Lattice gas on the layered tetragonal lattice, with a hard core, V₄, V₅ and V₆

The infinite layered tetragonal lattice consists of the integer points (x, y, z), with metric R² = 2x² + 2y² + 3z². Each site has an occupation n = 0 or 1, and H = Σ V nᵢnⱼ, counting each pair once, with couplings labelled by symmetry class. No two particles may form a pair of class 1, 2 or 3.

class | R² | example | pairs per site
1 | 2 | (0,0,0) to (1,0,0) | 2
2 | 3 | (0,0,0) to (0,0,1) | 1
3 | 4 | (0,0,0) to (1,1,0) | 2
4 | 5 | (0,0,0) to (1,0,1) | 4
5 | 7 | (0,0,0) to (1,1,1) | 4
6 | 8 | (0,0,0) to (2,0,0) | 2

Bound the least energy per site E₀ at each density θ from 0 to close packing, for (V₄, V₅, V₆) = (3, 1, 2), (4, 3, 4), (4, 2, 1) and (6, 5, 2).

With spatial averages θ = ⟨n⟩ and P = ⟨nᵢnⱼ⟩, the energy per site is E = 4V₄P₄ + 4V₅P₅ + 2V₆P₆. An inequality that holds in every state of a small cluster can be averaged over all the cluster's symmetry images. That makes it a linear constraint on these moments in any configuration, periodic or not. Below, a, b, c, … are the values on a cluster's sites, in order, and brackets give the classes of their pairs. Coexisting domains of two structures attain the chord between their points (θ, E). Kanamori's method proves a chord to be E₀ by writing E minus the chord as a sum of nonnegative terms.

For (3, 1, 2), E = 12P₄ + 4P₅ + 4P₆. A search of periodic cells suggests these structures, with moments (θ, P₄, P₅, P₆):
I: the empty lattice; (0, 0, 0, 0); E = 0
II: particles only at (0,0,0), with periods (2,0,1), (0,2,1), (0,2,−1) (8-site cell, space group I4/mmm); (1/8, 0, 0, 0); E = 0
III: particles only where x + 2y + 3z ≡ 0 mod 6 (6-site cell, space group C2/m); (1/6, 0, 1/12, 0); E = 1/3
IV: particles only where x + 2y − z ≡ 0 mod 5 (5-site cell, space group P-1); (1/5, 1/20, 1/20, 0); E = 4/5
V: particles only where x + 2y − z ≡ 0 mod 4 (4-site cell, space group C2/m); (1/4, 1/16, 1/8, 1/8); E = 7/4

Chord I–II is exact, as E = 12P₄ + 4P₅ + 4P₆ ≥ 0.
On the 8-site cluster a (0,0,0), b (1,0,0), c (0,1,0), d (1,1,0), e (0,0,1), f (1,0,1), g (0,1,1), k (1,1,1) [ab, ac, ad, ae, bc, bd, bf, cd, cg, dk, ef, eg, ek, fg, fk, gk excluded; af, ag, be, bk, ce, ck, df, dg in class 4; ak, bg, cf, de in 5], the integer N = a+b+c+d+e+f+g+k has ⟨N⟩ = 8θ and ⟨N²⟩ = 8θ + 16P₄ + 8P₅, so (N−1)(N−2) ≥ 0 gives L₁ = 1 − 8θ + 8P₄ + 4P₅ ≥ 0.
Chord II–III is exact, as E − (8θ − 1) = L₁ + 4P₄ + 4P₆ ≥ 0.
On the 6-site cluster a (0,−1,0), b (−1,0,0), c (0,0,0), d (1,0,0), e (0,1,0), f (0,0,1) [ab, ac, ad, bc, be, cd, ce, cf, de excluded; af, bf, df, ef in 4; ae, bd in 6], N = a+b+c+d+e+f has ⟨N⟩ = 6θ and ⟨N²⟩ = 6θ + 8P₄ + 4P₆, so (N−1)(N−2) ≥ 0 gives L₂ = 1 − 6θ + 4P₄ + 2P₆ ≥ 0.
Chord III–IV is exact, as E − (14θ − 2) = L₁ + L₂ + 2P₆ ≥ 0.
On the centred square a (0,−1,0), b (−1,0,0), c (0,0,0), d (1,0,0), e (0,1,0) [ab, ac, ad, bc, be, cd, ce, de excluded; ae, bd in 6], N = a+b+c+d+e has ⟨N⟩ = 5θ and ⟨N²⟩ = 5θ + 4P₆, so (N−1)(N−2) ≥ 0 gives L₃ = 1 − 5θ + 2P₆ ≥ 0.
Chord IV–V is exact, as E − (19θ − 3) = L₁ + L₂ + L₃ ≥ 0.
On the square a (0,0,0), b (1,0,0), c (0,1,0), d (1,1,0) [all pairs excluded], only one particle fits, so L₄ = 1 − 4θ ≥ 0.
Also 1/4 − θ = (1/4)L₄, so V is close-packed.

So at chemical potential μ the ground state has θ = 1/8 for 0 < μ < 8, θ = 1/6 for 8 < μ < 14 and θ = 1/5 for 14 < μ < 19. A linear program at fixed θ also bounds E₀, starting from the range that the one-site moment leaves each term alone (Fréchet's inequalities). The table gives its bound at the θ of II, III, IV and V as larger clusters are admitted, and the worst gap there, relative to |E| = 7/4 of V.

θ | 1/8 | 1/6 | 1/5 | 1/4 | gap
each term alone (Fréchet) | 0 | 0 | 0 | 0 | 100%
plus L on ≤ 4 sites | 0 | 0 | 0 | 0 | 100%
plus L on ≤ 5 sites | 0 | 0 | 0 | 1/2 | 71%
plus L on ≤ 6 sites | 0 | 0 | 2/5 | 1 | 43%
plus L on ≤ 8 sites | 0 | 1/3 | 4/5 | 7/4 | 0

For (4, 3, 4), E = 16P₄ + 12P₅ + 8P₆. The candidates are:
I: θ = 0, E = 0
II: θ = 1/8, E = 0
VI: particles only where 2x + y − 2z ≡ 0 mod 6 (6-site cell, space group P-1); (1/6, 1/24, 0, 0); E = 2/3
IV: θ = 1/5, E = 7/5
VII: particles only where 2x + y + 2z ≡ 0 mod 4 (4-site cell, space group Fmmm); (1/4, 1/8, 0, 1/8); E = 3

Chord I–II is exact, as E = 16P₄ + 12P₅ + 8P₆ ≥ 0.
Chord II–VI is exact, as E − (16θ − 2) = 2L₁ + 4P₅ + 8P₆ ≥ 0.
On a (0,−1,0), b (−1,0,0), c (1,0,0), d (0,1,0), e (0,0,1) [ab, ac, bd, cd excluded; ae, be, ce, de in 4; ad, bc in 6], N = a+b+c+d−e has ⟨N⟩ = 3θ and ⟨N²⟩ = 5θ − 8P₄ + 4P₆, so N(N−1) ≥ 0 gives L₅ = θ − 4P₄ + 2P₆ ≥ 0.
Chord VI–IV is exact, as E − (22θ − 3) = 3L₁ + 2L₅ + 4P₆ ≥ 0.
Chord IV–VII is exact, as E − (32θ − 5) = 3L₁ + 2L₃ + 2L₅ ≥ 0.
So θ = 1/8 for 0 < μ < 16, θ = 1/6 for 16 < μ < 22 and θ = 1/5 for 22 < μ < 32. At θ = 1/4 the linear program's bound, with Fréchet's inequalities always kept, drops from 3 to 2 without L₁ and 11/4 without L₃. No other single L matters there.

For (4, 2, 1), E = 16P₄ + 8P₅ + 2P₆. The candidates are:
I: θ = 0, E = 0
II: θ = 1/8, E = 0
IV: θ = 1/5, E = 6/5
V: θ = 1/4, E = 9/4

Chord I–II is exact, as E = 16P₄ + 8P₅ + 2P₆ ≥ 0.
Chord II–IV is exact, as E − (16θ − 2) = 2L₁ + 2P₆ ≥ 0.
Chord IV–V is exact, as E − (21θ − 3) = 2L₁ + L₃ ≥ 0.
So θ = 1/8 for 0 < μ < 16 and θ = 1/5 for 16 < μ < 21. At θ = 1/4 the linear program's bound drops from 9/4 to 1/2 without L₁ and 17/8 without L₃. No other single L matters there.

For (6, 5, 2), E = 24P₄ + 20P₅ + 4P₆. The candidates are:
I: θ = 0, E = 0
II: θ = 1/8, E = 0
VI: θ = 1/6, E = 1
VII: θ = 1/4, E = 7/2

Chord I–II is exact, as E = 24P₄ + 20P₅ + 4P₆ ≥ 0.
Chord II–VI is exact, as E − (24θ − 3) = 3L₁ + 8P₅ + 4P₆ ≥ 0.
Chord VI–VII is exact, as E − (30θ − 4) = 4L₁ + 2L₅ + 4P₅ ≥ 0.
So θ = 1/8 for 0 < μ < 24 and θ = 1/6 for 24 < μ < 30. At θ = 1/4 the linear program's bound drops from 7/2 to 1 without L₁. No other single L matters there.

The searches whose results were kept took 0.1 s, with candidate clusters and inequalities already listed.